Magnetization curves of an Ising model on the kagome bilayer, with J₁, J₁′, J₂ and J₃

The infinite kagome bilayer consists of the integer points (x, y, z) with z = 0 or 1, and x and y not both even, with metric R² = x² + xy + y² + z². Each site has a spin σ = ±1, and H = Σ J σᵢσⱼ, counting each pair once, with couplings labelled by symmetry class.

class | R² | example | pairs per site
1 | 1 | (1,0,0) to (0,1,0), Δz = 0 | 2
1′ | 1 | (1,0,0) to (1,0,1), Δz = ±1 | 1/2
2 | 2 | (0,1,0) to (1,0,1) | 2
3 | 3 | (−1,0,0) to (0,1,0) | 2

Bound the least energy per site E₀ at each magnetization M from 0 to 1, for (J₁, J₁′, J₂, J₃) = (8, 4, 6, 7), (10, 7, 1, 2) and (10, 10, 5, −2).

With spatial averages M = ⟨σ⟩ and C = ⟨σᵢσⱼ⟩, the energy per site is E = 2J₁C₁ + (1/2)J₁′C₁′ + 2J₂C₂ + 2J₃C₃. An inequality that holds in every state of a small cluster can be averaged over all the cluster's symmetry images. That makes it a linear constraint on these moments in any configuration, periodic or not. Below, a, b, c, … are the values on a cluster's sites, in order, and brackets give the classes of their pairs. Coexisting domains of two structures attain the chord between their points (M, E). Kanamori's method proves a chord to be E₀ by writing E minus the chord as a sum of nonnegative terms.

For (8, 4, 6, 7), E = 16C₁ + 2C₁′ + 12C₂ + 14C₃. A search of periodic cells suggests these structures, with moments (M, C₁, C₁′, C₂, C₃):
I: σ = −1 only at (1,0,0), (1,0,1), (1,1,1), with periods (2,0,0), (0,2,0) (6-site cell); (0, −1/3, 1/3, −1/3, −1/3); E = −40/3
II: σ = −1 only where x + y ≡ 0 mod 2 (6-site cell); (1/3, −1/3, 1, −1/3, −1/3); E = −12
III: σ = −1 only where 2x + 2y + z ≡ 1 mod 4 (6-site cell); (2/3, 1/3, 1/3, 1/3, 1/3); E = 44/3
IV: σ = +1 everywhere; (1, 1, 1, 1, 1); E = 44

On the equilateral triangle a (1,−1,0), b (−1,0,0), c (0,1,0) [all pairs in class 3], ⟨(a+b+c)²⟩ = 3 + 6C₃ ≥ 1, as the sum is odd, so L₁ = 1 + 3C₃ ≥ 0.
On the triangle a (1,0,0), b (0,1,0), c (1,1,1) [ab in class 1; ac, bc in 2], (a+b+c)² ≥ 1 gives L₂ = 1 + C₁ + 2C₂ ≥ 0.
On (1,0,0), (0,1,0), (1,1,0) [all pairs in class 1], (a+b+c)² ≥ 1 gives L₃ = 1 + 3C₁ ≥ 0.
On a (1,0,0), b (0,1,0), c (1,1,0), d (1,0,1), e (0,1,1), f (1,1,1) [ab, ac, bc, de, df, ef in 1; ad, be, cf in 1′; ae, af, bd, bf, cd, ce in 2], ⟨(a+b+c+d+e+f−1)²⟩ = 7 − 12M + 12C₁ + 6C₁′ + 12C₂ ≥ 1, so L₄ = 1 − 2M + 2C₁ + C₁′ + 2C₂ ≥ 0.
Chord I–II is exact, as E − (4M − 40/3) = (14/3)L₁ + 4L₂ + (8/3)L₃ + 2L₄ ≥ 0.
On (−1,0,0), (0,1,0) [in class 3], L₅ = ⟨(1−a)(1−b)⟩ = 1 − 2M + C₃ ≥ 0.
On (0,1,0), (1,0,1) [in class 2], L₆ = ⟨(1−a)(1−b)⟩ = 1 − 2M + C₂ ≥ 0.
On (1,0,0), (0,1,0) [in class 1], L₇ = ⟨(1−a)(1−b)⟩ = 1 − 2M + C₁ ≥ 0.
On the sites of L₄, ⟨(a+b+c+d+e+f−3)²⟩ = 15 − 36M + 12C₁ + 6C₁′ + 12C₂ ≥ 1, so L₈ = 7 − 18M + 6C₁ + 3C₁′ + 6C₂ ≥ 0.
Chord II–III is exact, as E − (80M − 116/3) = 14L₅ + 8L₆ + 12L₇ + (2/3)L₈ ≥ 0.
On (1,0,0), (1,0,1) [in class 1′], L₉ = ⟨(1−a)(1−b)⟩ = 1 − 2M + C₁′ ≥ 0.
Chord III–IV is exact, as E − (88M − 44) = 14L₅ + 12L₆ + 16L₇ + 2L₉ ≥ 0.

So in a field, with energy E − hM, M = 0 for 0 < h < 4, M = 1/3 for 4 < h < 80, M = 2/3 for 80 < h < 88 and M = 1 for h > 88. A linear program at fixed M also bounds E₀, starting from the range that the one-site moment leaves each term alone (Fréchet's inequalities). The table gives its bound at the M of I, II and III as larger clusters are admitted, and the worst gap there, relative to the 152/9 by which II beats a random arrangement with the same M, which has E = 44/9.

M | 0 | 1/3 | 2/3 | gap
each term alone (Fréchet) | −44 | −44/3 | 44/3 | 182%
plus L on ≤ 3 sites | −16 | −44/3 | 44/3 | 16%
plus L on ≤ 6 sites | −40/3 | −12 | 44/3 | 0

For (10, 7, 1, 2), E = 20C₁ + (7/2)C₁′ + 2C₂ + 4C₃. The candidates are:
V: σ = −1 only where x + z ≡ 0 mod 2 (6-site cell); (0, −1/3, −1, 1/3, −1/3); E = −65/6
VI: σ = −1 only at (1,1,0), (1,0,1), with periods (2,0,0), (0,2,0) (6-site cell); (1/3, −1/3, −1/3, 1/3, −1/3); E = −17/2
III: M = 2/3, E = 59/6
IV: M = 1, E = 59/2

Chord V–VI is exact, as E − (7M − 65/6) = (4/3)L₁ + 6L₃ + L₄ + (5/2)L₉ ≥ 0.
Chord VI–III is exact, as E − (55M − 161/6) = 4L₅ + 18L₇ + (1/3)L₈ + (5/2)L₉ ≥ 0.
Chord III–IV is exact, as E − (59M − 59/2) = 4L₅ + 2L₆ + 20L₇ + (7/2)L₉ ≥ 0.
So M = 0 for 0 < h < 7, M = 1/3 for 7 < h < 55, M = 2/3 for 55 < h < 59 and M = 1 for h > 59.

For (10, 10, 5, −2), E = 20C₁ + 5C₁′ + 10C₂ − 4C₃. The candidates are:
VII: σ = −1 only where 2x − 2y + z ≡ 0, 1, 3 mod 6 (18-site cell); (0, −1/3, 1/3, −1/3, 1); E = −37/3
VIII: σ = −1 only where x − y − z ≡ 0 mod 3 (18-site cell); (1/3, −1/3, −1/3, 1/3, 1); E = −9
IX: σ = −1 only where 2x − 2y + z ≡ 1 mod 6 (18-site cell); (2/3, 1/3, 1/3, 1/3, 1); E = 23/3
IV: M = 1, E = 31

Chord VII–VIII is exact, as E − (10M − 37/3) = (10/3)L₃ + 5L₄ + 4(1 − C₃) ≥ 0.
Chord VIII–IX is exact, as E − (50M − 77/3) = 10L₇ + (5/3)L₈ + 4(1 − C₃) ≥ 0.
Chord IX–IV is exact, as E − (70M − 39) = 10L₆ + 20L₇ + 5L₉ + 4(1 − C₃) ≥ 0.
So M = 0 for 0 < h < 10, M = 1/3 for 10 < h < 50, M = 2/3 for 50 < h < 70 and M = 1 for h > 70.

The searches whose results were kept took 0.01 s, with candidate clusters and inequalities already listed.